Hydrogen in a spherical cavity with a screening cloud: hypervirial bounds

In atomic units, H = −½∇² − 1/r + 1 − (4/27)r² acts in the 3D continuum region r < 1.5, with ψ = 0 at r = 1.5. The terms after the first two are the potential of a uniform cloud of charge −1 that fills the ball. Use moments of the density to locate E, the lowest level with ℓ = 0, and its force on the wall at r = R = 1.5, meaning −∂E/∂R at fixed potential. Levels are counted within that sector.

Bounds, including intermediate ones, are rounded outwards (lower ones down, upper ones up), and the e at which the search starts is rounded down. Gaps come from the printed numbers.

With r = 1.5x and e = 4.5E, u = r × (radial function) obeys −u″ + Qu = eu, where Q = −3/x + 9/2 − (3/2)x². Let ∫u² dx = 1 and w = u′(1)². For g(0) = 0, the commutator with g∂ + ∂g gives ⟨Dg⟩ = g(1)w, where Dg = ½g‴ + 2(e − Q)g′ − Q′g. So
  g = x: w = 2e + 3⟨1/x⟩ − 9 + 6⟨x²⟩
  g = x²: w = 4e⟨x⟩ + 9 − 18⟨x⟩ + 9⟨x³⟩
  g = x³: w = 6e⟨x²⟩ + 3 + 15⟨x⟩ − 27⟨x²⟩ + 12⟨x⁴⟩
  g = x⁴: w = 8e⟨x³⟩ + 12⟨x⟩ + 21⟨x²⟩ − 36⟨x³⟩ + 15⟨x⁵⟩
  g = x⁵: w = 10e⟨x⁴⟩ + 30⟨x²⟩ + 27⟨x³⟩ − 45⟨x⁴⟩ + 18⟨x⁶⟩
  g = x⁶: w = 12e⟨x⁵⟩ + 60⟨x³⟩ + 33⟨x⁴⟩ − 54⟨x⁵⟩ + 21⟨x⁷⟩
If Dg > 0 inside and g(1) ≤ 0, the two sides have opposite signs, so no level has that e. Dg is linear in e, so checking two energies excludes all between. The windows below are placed knowing the levels, from local-energy bounds.

The terms 1 − (4/27)r² are at least 2/3. Removing the wall at r = 1.5 lowers every level, to the Coulomb level n = 1, so E ≥ −1²/(2·1²) + 2/3 ≥ 0.1666. The search therefore starts at e = 0.

g = 3x − 10x² + 9x³ − 2x⁴ has g(1) = 0 and
  x·Dg = e(6x − 40x² + 54x³ − 16x⁴) + 9 − 90x + 291x² − 267x³ − 18x⁴ + 108x⁵ − 30x⁶.
At e = 0 that is 9 − 90x + 291x² − 267x³ − 18x⁴ + 108x⁵ − 30x⁶, which stays above 0.45 on 0 < x < 1, coming closest near x = 0.22.
At e = 1 that is 9 − 84x + 251x² − 213x³ − 34x⁴ + 108x⁵ − 30x⁶, which stays above 0.31 on 0 < x < 1, coming closest near x = 0.24.
This excludes 0 ≤ e ≤ 1.

g = 3x − 16x² + 19x³ − 11x⁵ + 5x⁶ has g(1) = 0 and
  x·Dg = e(6x − 64x² + 114x³ − 110x⁵ + 60x⁶) + 9 − 114x + 573x² − 825x³ − 141x⁴ + 888x⁵ − 270x⁶ − 198x⁷ + 105x⁸.
At e = 1 that is 9 − 108x + 509x² − 711x³ − 141x⁴ + 778x⁵ − 210x⁶ − 198x⁷ + 105x⁸, which stays above 0.83 on 0 < x < 1, coming closest near x = 0.72.
At e = 4 that is 9 − 90x + 317x² − 369x³ − 141x⁴ + 448x⁵ − 30x⁶ − 198x⁷ + 105x⁸, which stays above 0.4 on 0 < x < 1, coming closest near x = 0.26.
This excludes 1 ≤ e ≤ 4.

g = x − 49x² + 242x³ − 431x⁴ + 326x⁵ − 89x⁶ has g(1) = 0 and
  x·Dg = e(2x − 196x² + 1452x³ − 3448x⁴ + 3260x⁵ − 1068x⁶) + 3 + 276x − 660x² − 5799x³ + 18537x⁴ − 14703x⁵ − 1659x⁶ + 5868x⁷ − 1869x⁸.
At e = 13 that is 3 + 302x − 3208x² + 13077x³ − 26287x⁴ + 27677x⁵ − 15543x⁶ + 5868x⁷ − 1869x⁸, which stays above 1.9 on 0 < x < 1, coming closest near x = 0.33.
At e = 19 that is 3 + 314x − 4384x² + 21789x³ − 46975x⁴ + 47237x⁵ − 21951x⁶ + 5868x⁷ − 1869x⁸, which stays above 0.3 on 0 < x < 1, coming closest near x = 0.74.
This excludes 13 ≤ e ≤ 19.

Local-energy bounds show that the lowest level is the only one between e = 4 and 13, with the next Δ ≈ 27.8 higher. For each degree of g, linear programs extend chains of excluded windows inwards from those two values until the steps become small, each aimed part of the way to the known level and checked exactly. On what is left, any g with g(1) = 1 puts w between the extremes of Dg.
degree | new windows | e ≥ | e ≤ | gap/Δ | w ≥ | w ≤ | seconds
4 | 0 | 4.0 | 13.0 | 0.32 | 9 | 30 | 0.06
6 | 18 | 5.4 | 7.1 | 0.061 | 11.8 | 15.2 | 0.3
8 | 24 | 5.76 | 6.44 | 0.024 | 12.4 | 13.9 | 0.6
10 | 11 | 5.90 | 6.34 | 0.016 | 12.76 | 13.64 | 0.4
12 | 4 | 5.99 | 6.33 | 0.012 | 12.95 | 13.62 | 0.3
14 | 3 | 6.04 | 6.32 | 0.010 | 13.04 | 13.60 | 0.3
16 | 4 | 6.06 | 6.31 | 0.0090 | 13.10 | 13.59 | 0.5
The best of these give 1.346 ≤ E ≤ 1.403, and the force w/(2R³) = w/6.75 lies between 1.940 and 2.014.

The eigenfunction has e ≈ 6.11, ⟨1/x⟩ ≈ 2.843, ⟨x⟩ ≈ 0.4533 and ⟨x²⟩ ≈ 0.2398 (uncertified), so the first relation reads w ≈ 12.22 + 8.53 − 9.00 + 1.44 ≈ 13.2.